Ground-state bootstrap of two coupled Kerr oscillators with one- and three-photon driving

Bosonic modes a and b have, with no cut-off on the number of quanta,
  H = a†²a² − 2a†a − 0.25(a†³ + a³) + 2b†²b² + 2b†b − 0.5(b† + b) − 2(a†b + b†a).
Bound its lowest eigenvalue E₀ on both sides.

Bounds, including derived ones, are rounded outwards (lower ones down, upper ones up). Widths and growth factors come from the printed numbers.

Means are taken in a ground state, averaged over complex conjugation, so they are real. The equations of motion are
  [a, H] = 2a†a² − 0.75a†² − 2a − 2b
  [b, H] = 4b†b² − 2a + 2b − 0.5
Stationarity, ⟨[O, H]⟩ = 0, gives
  O = a: 2⟨a†a²⟩ − 0.75⟨a²⟩ − 2⟨a⟩ − 2⟨b⟩ = 0
  O = b: 4⟨b†b²⟩ − 2⟨a⟩ + 2⟨b⟩ − 0.5 = 0
  O = a²: 4⟨a†a³⟩ − 1.5⟨a†a²⟩ − 2⟨a²⟩ − 4⟨ab⟩ − 1.5⟨a⟩ = 0
  O = a†b: −2⟨a†b†a²⟩ + 4⟨b†²ab⟩ + 0.75⟨a²b⟩ − 2⟨a†a⟩ + 4⟨b†a⟩ + 2⟨b†b⟩ − 0.5⟨a⟩ = 0
  O = ab: 2⟨a†a²b⟩ + 4⟨b†ab²⟩ − 0.75⟨b†a²⟩ − 2⟨a²⟩ − 2⟨b²⟩ − 0.5⟨a⟩ = 0
No operator lowers the ground energy, so ⟨O†[H, O]⟩ ≥ 0:
  O = a: −2⟨a†²a²⟩ + 0.75⟨a³⟩ + 2⟨a†a⟩ + 2⟨b†a⟩ ≥ 0
  O = a†: 2⟨a†²a²⟩ − 0.75⟨a³⟩ + 2⟨a†a⟩ − 2⟨b†a⟩ − 2 ≥ 0
  O = b: −4⟨b†²b²⟩ + 2⟨b†a⟩ − 2⟨b†b⟩ + 0.5⟨b⟩ ≥ 0
  O = b†: 4⟨b†²b²⟩ − 2⟨b†a⟩ + 10⟨b†b⟩ − 0.5⟨b⟩ + 2 ≥ 0
  O = a†a: 2.25⟨a³⟩ + 2⟨b†a⟩ ≥ 0
  O = a†b: 2⟨a†²b†a²b⟩ − 4⟨a†b†²ab²⟩ − 0.75⟨b†a³b⟩ + 2⟨a†b†a²⟩ − 2⟨b†²ab⟩ − 4⟨b†²b²⟩ + 0.5⟨a†ab⟩ + 2⟨b†a⟩ − 4⟨b†b⟩ + 0.5⟨b⟩ ≥ 0

For a short certificate, H equals −7.8 + v†Gv, where the positive pivots of G's Gaussian elimination show that it is a sum of squares:
  v = (a², b†b, a†a, b, a, b†, a†, 1), G = [0.228, 0, 0, 0, −0.016, 0, −0.25, −0.015; 0, 2, 0, 0.323, −0.149, −0.323, 0.149, −1.78; 0, 0, 0.772, −0.081, 0.087, 0.081, −0.071, −2.1; 0, 0.323, −0.081, 3.4836, −1.96, 0, 0.001, −0.24; −0.016, −0.149, 0.087, −1.96, 1.128, −0.001, 0.015, −0.006; 0, −0.323, 0.081, 0, −0.001, 0.0764, −0.04, 0.063; −0.25, 0.149, −0.071, 0.001, 0.015, −0.04, 0.3, 0.077; −0.015, −1.78, −2.1, −0.24, −0.006, 0.063, 0.077, 7.4236], pivots ≈ 0.23, 2.0, 0.77, 3.4, 0.021, 0.015, 0.0036, 0.12
So E₀ ≥ −7.8.

By themselves, squares O†O with O above degree 2 add nothing, since their leading terms can't cancel. They count in the rows that impose both ⟨O†O⟩ ≥ 0 and ⟨O†[H, O]⟩ ≥ 0. The table has the least and greatest ⟨H⟩ that the constraints allow, for all O up to a degree, from exactly checked semidefinite duals. The width between them is relative to 0.761, the best upper bound's gain over the best coherent state, whose energy is about −4.657.

constraints | free moments | lower | upper | width | seconds
squares only | 37 | −6.159 | none | — | 0.06
both, degree 2 | 55 | −6.159 | −1.371 | 6.3 | 0.1
both, degree 3 | 129 | −5.439 | −3.372 | 2.7 | 2
both, degree 4 | 241 | −5.41775925 | −5.218 | 0.26 | 34

A trial state with 30 oscillator states a mode gives E₀ ≤ −5.41775875. With constraints left out at degree 3, each bound's distance from the opposite end of the best interval, [−5.41775925, −5.41775875], grows by the factor in brackets:

restriction | lower | upper
O above degree 2 only annihilates | −5.631 (×10) | −1.487 (×1.9)
O above degree 2 has at most one creation operator | −5.548 (×6.1) | −1.567 (×1.9)
no O above degree 2 mixes modes | −5.507 (×4.2) | −2.281 (×1.5)
⟨O†[H, O]⟩ ≥ 0 only to degree 2, stationarity kept | −5.445 (×1.3) | −1.591 (×1.9)
⟨O†O⟩ only to degree 2 | −6.089 (×32) | −2.853 (×1.3)

With ⟨H⟩ at most the trial state's energy, the constraints bound other means, beside uncertified values.

mean of | certified at degree 3 | an optimum with squares only
a†a | [2.190, 2.281] | 2.53
b†b | [0.699, 0.747] | 0.70
a†²a² | [3.54, 3.95] | 4.33
a† + a | [2.16, 2.71] | 0.76
a†² + a² | [2.31, 3.20] | 0.44
a†b + b†a | [2.38, 2.52] | 2.55
a†b† + ab | [1.32, 1.87] | 0.20
a†b†ab | [1.29, 1.47] | 1.46

The best coherent state, rounded to a = 1.4 and b = 0.8, gives E₀ ≤ −4.631. The ratio ⟨a†²a²⟩/⟨a†a⟩² is in [0.68, 0.83], so the number distribution is narrower than Poisson's. The covariance of a†a and b†b is negative, in [−0.42, −0.06].